A particle in a wavy disc with the harmonics 1, 3 and 6

A hard wall follows (ρ cos t, ρ sin t), with ρ = 1 + 0.2 cos t + 0.05 cos 3t − 0.05 cos 6t. Bound the lowest eigenvalue λ of the continuum −∇² inside.

Bounds, including those on the sums u and v, are rounded outwards (lower ones down, upper ones up). Percentages come from the printed bounds.

The area is 1.0225π, so Faber–Krahn gives λ ≥ 5.655. In polar coordinates, these two sums solve −∇²ψ = k²ψ exactly, for k = 2.33 and 2.48:

u = J₀(2.33r) + 0.45 J₁(2.33r) cos θ + 0.05 J₂(2.33r) cos 2θ + 0.36 J₃(2.33r) cos 3θ − 0.09 J₄(2.33r) cos 4θ + 0.44 J₅(2.33r) cos 5θ − 16 J₆(2.33r) cos 6θ
v = J₀(2.48r) + 0.56 J₁(2.48r) cos θ − 0.04 J₂(2.48r) cos 2θ + 0.43 J₃(2.48r) cos 3θ + 0.03 J₄(2.48r) cos 4θ + 0.71 J₅(2.48r) cos 5θ − 9.5 J₆(2.48r) cos 6θ

Along the part of the wall that symmetry doesn't repeat, with each term rounded to three decimals and left out if that gives zero:

t | r | u on the wall | v on the wall
0° | 1.200 | −0.183 + 0.185 + 0.024 + 0.098 − 0.010 + 0.014 − 0.125 = 0.003 | −0.252 + 0.195 − 0.019 + 0.131 + 0.004 + 0.030 − 0.104 = −0.015
15° | 1.229 | −0.210 + 0.169 + 0.021 + 0.072 − 0.005 + 0.004 = 0.051 | −0.276 + 0.174 − 0.017 + 0.096 + 0.002 + 0.008 = −0.013
30° | 1.223 | −0.205 + 0.153 + 0.012 + 0.005 − 0.013 + 0.138 = 0.090 | −0.271 + 0.158 − 0.010 − 0.002 − 0.028 + 0.115 = −0.038
45° | 1.106 | −0.086 + 0.152 − 0.059 + 0.007 − 0.007 = 0.007 | −0.161 + 0.170 − 0.080 − 0.003 − 0.015 = −0.089
60° | 1.000 | 0.039 + 0.120 − 0.010 − 0.067 + 0.003 + 0.003 − 0.046 = 0.042 | −0.038 + 0.141 + 0.009 − 0.092 − 0.001 + 0.007 − 0.038 = −0.012
75° | 1.016 | 0.019 + 0.061 − 0.018 − 0.049 − 0.003 + 0.007 = 0.017 | −0.059 + 0.071 + 0.016 − 0.067 + 0.001 + 0.014 = −0.024
90° | 1.050 | −0.021 − 0.022 − 0.006 + 0.060 = 0.011 | −0.099 + 0.018 + 0.003 + 0.050 = −0.028
105° | 0.984 | 0.060 − 0.063 − 0.018 + 0.045 − 0.002 − 0.006 = 0.016 | −0.018 − 0.074 + 0.015 + 0.062 + 0.001 − 0.012 = −0.026
120° | 0.900 | 0.168 − 0.128 − 0.009 + 0.052 + 0.002 − 0.002 − 0.025 = 0.058 | 0.093 − 0.154 + 0.008 + 0.072 − 0.001 − 0.004 − 0.021 = −0.007
135° | 0.894 | 0.176 − 0.181 + 0.036 + 0.004 + 0.003 = 0.038 | 0.101 − 0.219 + 0.050 − 0.001 + 0.006 = −0.063
150° | 0.877 | 0.199 − 0.224 + 0.009 + 0.002 + 0.003 + 0.022 = 0.011 | 0.125 − 0.271 − 0.008 − 0.001 + 0.006 + 0.018 = −0.131
165° | 0.771 | 0.341 − 0.253 + 0.013 − 0.025 − 0.001 = 0.075 | 0.274 − 0.314 − 0.012 − 0.035 − 0.001 = −0.088
180° | 0.700 | 0.438 − 0.258 + 0.013 − 0.027 − 0.001 − 0.001 − 0.006 = 0.158 | 0.377 − 0.325 − 0.012 − 0.039 + 0.001 − 0.003 − 0.005 = −0.006

A fine grid with a bound on the second derivative proves u ≥ 0.0029 and v ≤ −0.0046 on the whole wall. As v(0) = 1, a nodal domain of v lies inside, so λ ≤ 2.48² = 6.1504. If u were negative somewhere inside, that nodal domain would have the level 2.33², and so by Faber–Krahn an area of at least 1.065π. The area 1.0225π is too small. So u is positive, and by Barta λ ≥ 2.33² = 5.4289, which falls short of the first bound. Linear programs for the coefficients, which must leave a margin for the gaps in the grid, give:

highest order | lower | upper | gap/upper | time
0 | 3.7 | 11.9 | 69% | 0.2 s
1 | 5.04 | 7.04 | 28% | 0.2 s
2 | 5.08 | 6.89 | 26% | 0.2 s
4 | 5.16 | 6.35 | 19% | 0.4 s
7 | 5.64 | 5.95 | 5.2% | 0.5 s
11 | 5.71 | 5.88 | 2.9% | 0.7 s
17 | 5.761 | 5.834 | 1.3% | 1.0 s

The best lower bound, 5.761, beats Faber–Krahn by 1.9%.